A donor in a prolate valley and a parabolic well

The masses along x, y and z are 1, 1 and 2. In effective atomic units H = ½p_x² + ½p_y² + 0.25p_z² + 0.0025z² − 1/r. Enclose E, the second level with L_z = m = 1 and even parity under z → −z, in the 3D continuum.

Bounds are rounded outwards (lower ones down, upper ones up). Gaps and percentages come from the printed numbers.

Without the attraction the spectrum starts at E₀ = 0.025, the zero-point energy of the well.

Lowering every inverse mass to 0.5 and dropping the harmonic term leaves a Coulomb level with n = 3, so E ≥ −1/(2·0.5·3²) ≥ −0.11112.

To prove E ≥ ε, show that H − ε has at most one negative eigenvalue. For a share t of the kinetic energy, write H − ε = [t(p² + λ²)/2 − 1/r] + W. The bracket is diagonal in the Sturmians, which are Coulomb functions with the common exponent λ and ⟨1/r⟩ = 1. Its entries are tλn − 1, with n = radial nodes + ℓ + 1, so only the first few are negative. W is a sum of squares ‖Xψ‖². Projecting each Xψ on a few Sturmians can only lower it, and leaves a finite matrix (Bazley–Fox).

Take t = 0.5, λ = 0.49 and ε = −0.06003, so that W = 0.25(p_x² + p_y²) + 0.0025z² + 0.000005. Drop the last term, which is positive. Let c₁ to c₈ be ψ's coefficients on (nℓ) = 2p, 3p, 4p, 4f, 5p, 5f, 6p, 6f. The bracket is nonnegative on all others, and on these it gives
  −0.51c₁² − 0.265c₂² − 0.02c₃² − 0.02c₄² + 0.225c₅² + 0.225c₆² + 0.47c₇² + 0.47c₈².
Projected on n ≤ 4, the term in p_x² + p_y² adds
  0.19056(c₁ + (3/7)c₂ − (2√10/35)c₃ + 0.37939c₄ − (3√5/70)c₅ + (6√30/245)c₆)²
  + 0.21000(c₂ + (√10/10)c₃ − (√15/210)c₄ − (√5/10)c₅ + (2√30/35)c₆)²
  + 0.14700(c₃ − (√6/42)c₄ + (√2/2)c₅ − (2√3/21)c₆)²
  + 0.070000(c₄ + (√2/4)c₆)²
  + 0.061250(c₅)²
  + 0.061250(c₆)².
The term in z² adds
  0.063749(c₁ − (3/2)c₂ + (3√10/10)c₃ + (8√15/15)c₄ − (√5/10)c₅ − (2√30/15)c₆)²
  + 0.11156(c₂ − (3√10/5)c₃ − 1.1803c₄ + (3√5/5)c₅ + 2.2952c₆ − (2√35/35)c₇ − (8√15/35)c₈)².
The sum has the diagonal −0.256, 0.235, 0.613, 0.505, 0.576, 0.945, 0.483, 0.557. Eliminating c₈ down to c₁ gives the pivots 0.557, 0.481, 0.841, 0.461, 0.345, 0.244, −0.0095, 0.421. With only one negative pivot, E ≥ −0.06003.

Now every square is projected on n ≤ N + 1 and ℓ ≤ max ℓ + 1. The upper bound is Rayleigh–Ritz's on n ≤ N, with its own λ, and both are checked in interval arithmetic.
N | max ℓ | functions | λ | t | lower | upper | gap/binding | seconds, given λ
3 | 2 | 2 | 0.6 | 0.35 | −0.058 | −0.009 | 0.73 | 0.05
4 | 3 | 4 | 0.55 | 0.37 | −0.0511 | −0.029 | 0.33 | 0.05
6 | 5 | 9 | 0.55 | 0.34 | −0.0445 | −0.0392 | 0.079 | 0.05
8 | 7 | 16 | 0.55 | 0.33 | −0.04308 | −0.04164 | 0.021 | 0.06
11 | 10 | 30 | 0.8 | 0.18 | −0.042587 | −0.04228 | 0.0045 | 0.07
15 | 14 | 56 | 0.8 | 0.18 | −0.0425200 | −0.042495 | 3.7e-4 | 0.07
21 | 18 | 108 | 1 | 0.12 | −0.04251461 | −0.0425126 | 3.0e-5 | 0.08
29 | 22 | 198 | 1.2 | 0.087 | −0.042514257 | −0.04251409 | 2.5e-6 | 0.1
41 | 28 | 378 | 1.5 | 0.057 | −0.0425142282 | −0.0425142230 | 7.7e-8 | 0.3
The binding energy obeys 0.0675142230 ≤ E₀ − E ≤ 0.0675142282, and relative gaps use its lower end. The earlier lower bounds fall short of the best upper one by 102% (heaviest mass) and 26% (the worked projection).

At N = 21 and ε = −0.04251461, W = 0.44(p_x² + p_y²) + 0.19|p_z − 0.1iz|² + 0.0006z² + 0.00151461. Without the term in p_x² + p_y², the bound is −0.34; without |p_z − 0.1iz|², the bound is −0.065; without z², the bound is −0.0456.

Keeping only the lowest angular momenta, at N = 21 and the same λ, with t searched afresh:
max ℓ | its weight in ψ at N = 41 (uncertified) | lower | upper
1 | 0.7281 | −0.069 | −0.014
3 | 0.2019 | −0.0446 | −0.0344
5 | 0.0533 | −0.04315 | −0.0400
7 | 0.0128 | −0.04269 | −0.04175
9 | 0.0030 | −0.042562 | −0.04229

The best Ritz function's moments (uncertified) are ⟨1/r⟩ ≈ 0.132, ⟨x² + y²⟩ ≈ 126, ⟨z²⟩ ≈ 4.70, ⟨p_x² + p_y²⟩ ≈ 0.120 and ⟨p_z²⟩ ≈ 0.0719.

Other levels, bounded the same way:
sector | level | lower | upper | level − E ≥ | ≤
m = 0, even in z | 1 | −0.619613 | −0.619591 | −0.577099 | −0.577076
m = 2, even in z | 1 | −0.046378 | −0.046377 | −0.003864 | −0.003862
m = 1, even in z | 1 | −0.134902 | −0.134899 | −0.092388 | −0.092384

Varying the coefficient of z²:
coefficient of z² | E₀ | binding at least | at most
0.0004 | 0.01 | 0.067041 | 0.067042
0.0016 | 0.02 | 0.067246 | 0.067247
0.0025 | 0.025 | 0.067514 | 0.067515
0.0064 | 0.04 | 0.068509 | 0.068511